Barta's bound for the XXZ model on a 16-site fragment of the square lattice

For 16 spins 1/2, H = Σ (SᵢˣSⱼˣ + SᵢʸSⱼʸ + 0.5 SᵢᶻSⱼᶻ) over 22 bonds: the path 8–9–…–12, 1–2, 1–5, 2–3, 2–6, 3–7, 4–5, 4–8, 5–6, 5–9, 6–7, 6–10, 7–11, 8–13, 9–14, 10–15, 13–14, 14–15, 15–16. Bound the lowest energy E with total Sᶻ = 0, and the step from E to the lowest energy with Sᶻ = 1.

Bounds are rounded outwards (lower ones down, upper ones up) unless marked “about”, and the stars' minima are rounded down. Errors and the step's range come from the printed bounds.

Rotating the sublattice {1,3,4,6,9,11,13,15} by π about z (Marshall) makes every exchange element −1/2, so E ≥ min Hψ/ψ for any ψ > 0 on the 12,870 configurations with 8 spins down. If a counts antiparallel bonds, ψ = 1 has Hψ/ψ = 2.75 − 0.75a. As a is at most 22 and averages 22×2×8×8/(16×15) = 176/15, −13.75 ≤ E ≤ −6.050.

Take ψ = tᵃ with t = 1.18. Exchanging an antiparallel bond's spins adds −½t^(the change in a) to the diagonal energy. The worst configuration at each a:
a | configurations | down spins of the worst | Hψ/ψ
22 | 2 | {1,3,4,6,9,11,13,15} | −2.75 − ½(2t⁻² + 6t⁻³ + 4t⁻⁴ + 6t⁻⁵ + 4t⁻⁶) ≥ −8.378
20 | 4 | {1,3,4,6,9,12,13,15} | −2.25 − ½(t² + t⁻¹ + t⁻² + 7t⁻³ + 5t⁻⁴ + 3t⁻⁵ + 2t⁻⁶) ≥ −8.175
19 | 32 | {1,4,6,7,9,12,13,15} | −2 − ½(t + 2 + 2t⁻¹ + 2t⁻² + 4t⁻³ + 5t⁻⁴ + 2t⁻⁵ + t⁻⁶) ≥ −8.285
18 | 46 | {2,4,5,7,9,11,13,15} | −1.75 − ½(3 + 4t⁻¹ + 2t⁻² + 8t⁻³ + t⁻⁴) ≥ −8.356
17 | 156 | {1,3,5,6,8,11,13,15} | −1.5 − ½(t² + 2t + 1 + 2t⁻¹ + 4t⁻² + 6t⁻³ + t⁻⁴) ≥ −8.244
16 | 384 | {1,3,4,6,10,12,13,15} | −1.25 − ½(t⁴ + t + 3 + 5t⁻¹ + 3t⁻² + 3t⁻³) ≥ −8.419
15 | 684 | {1,3,6,8,10,12,13,15} | −1 − ½(t² + 4t + 5 + 2t⁻¹ + 3t⁻³) ≥ −8.317
14 | 1272 | {1,3,4,5,10,11,13,15} | −0.75 − ½(4t² + 2t + 4 + 4t⁻¹) ≥ −8.410
13 | 1972 | {2,4,5,6,10,12,13,15} | −0.5 − ½(t⁵ + 2t² + 3t + 4 + 3t⁻¹) ≥ −8.078
12 | 2336 | {1,2,3,8,9,10,12,15} | −0.25 − ½(2t³ + 3t² + 4t + 3) ≥ −7.842
11 | 2224 | {4,5,6,7,10,11,13,15} | −½(t⁵ + t⁴ + t³ + 3t² + t + 2 + 2t⁻¹) ≥ −7.461
10 | 1846 | {2,5,6,9,10,12,14,15} | 0.25 − ½(2t⁵ + 2t³ + 2t² + t + 2 + t⁻¹) ≥ −7.087
9 | 1100 | {5…11,13} | 0.5 − ½(2t⁵ + 2t³ + 2t² + 2t + 1) ≥ −6.504
8 | 518 | {1,2,3,8,9,12,13,14} | 0.75 − ½(t⁵ + 2t⁴ + 2t³ + 3t²) ≥ −6.065
7 | 212 | {4…11} | 1 − ½(3t⁵ + t⁴ + 2t³ + t²) ≥ −5.741
6 | 58 | {1,2,4,5,6,8,9,10} | 1.25 − ½(2t⁵ + 4t³) ≥ −4.324
5 | 20 | {1,4,5,8,9,12,13,14} | 1.5 − ½(2t⁶ + t⁴ + t³ + t²) ≥ −3.687
4 | 4 | {1,2,3,5,6,7,11,12} | 1.75 − ½(2t⁴ + t³ + t²) ≥ −1.707
So E ≥ −8.419. Raising t worsens the row a = 14, and lowering it a = 16. Numerically, those values of a hold 16% and 14% of the true state's weight.

For comparison, a star of d bonds with Sᶻ = m has its lowest level at −Δ/4 − ½√((d+1)²/4 + (Δ² − 1)m²) if |m| ≤ (d − 1)/2, where Δ = 0.5 is the zz coupling. Its polarized states, at Δd/4, lie higher. H is the sum of the stars of 2, 3 and 4 bonds around {1,3,4,6,9,11,13,15}, with the minima −0.125 − ½√(1.5² − 0.75×0.5²), −0.125 − 4/4 and −0.125 − ½√(2.5² − 0.75×0.5²), so E ≥ −4×0.844 − 2×1.125 − 2×1.357 = −8.34.

The eigenvector certifies −7.30238 ≤ E ≤ −7.30237. Barta's and Rayleigh's bounds, each optimized, with parameters counted after symmetry and errors relative to that upper end:
  tᵃ (1 parameter): −8.416 (15%) and −7.019 (3.9%)
  a factor per bond (11 parameters, 0.1 s): −8.000 (9.6%) and −7.157 (2.0%)
  + pairs at distance 2 (29 parameters, 0.4 s): −7.749 (6.1%) and −7.249 (0.73%)
  + all pairs (55 parameters, 1 s): −7.576 (3.7%) and −7.281 (0.29%)
Rayleigh's best t is about 1.276, and at its unrounded value Barta's bound is about −9.0.

With 7 spins down, such functions give [−7.471, −7.121]. So by them alone the step lies between −7.471 + 7.281 = −0.19 and −7.121 + 7.576 = 0.455, which doesn't even show its sign. That sector's eigenvector certifies [−7.14366, −7.14365], and the two eigenvectors narrow the difference to [0.15871, 0.15873].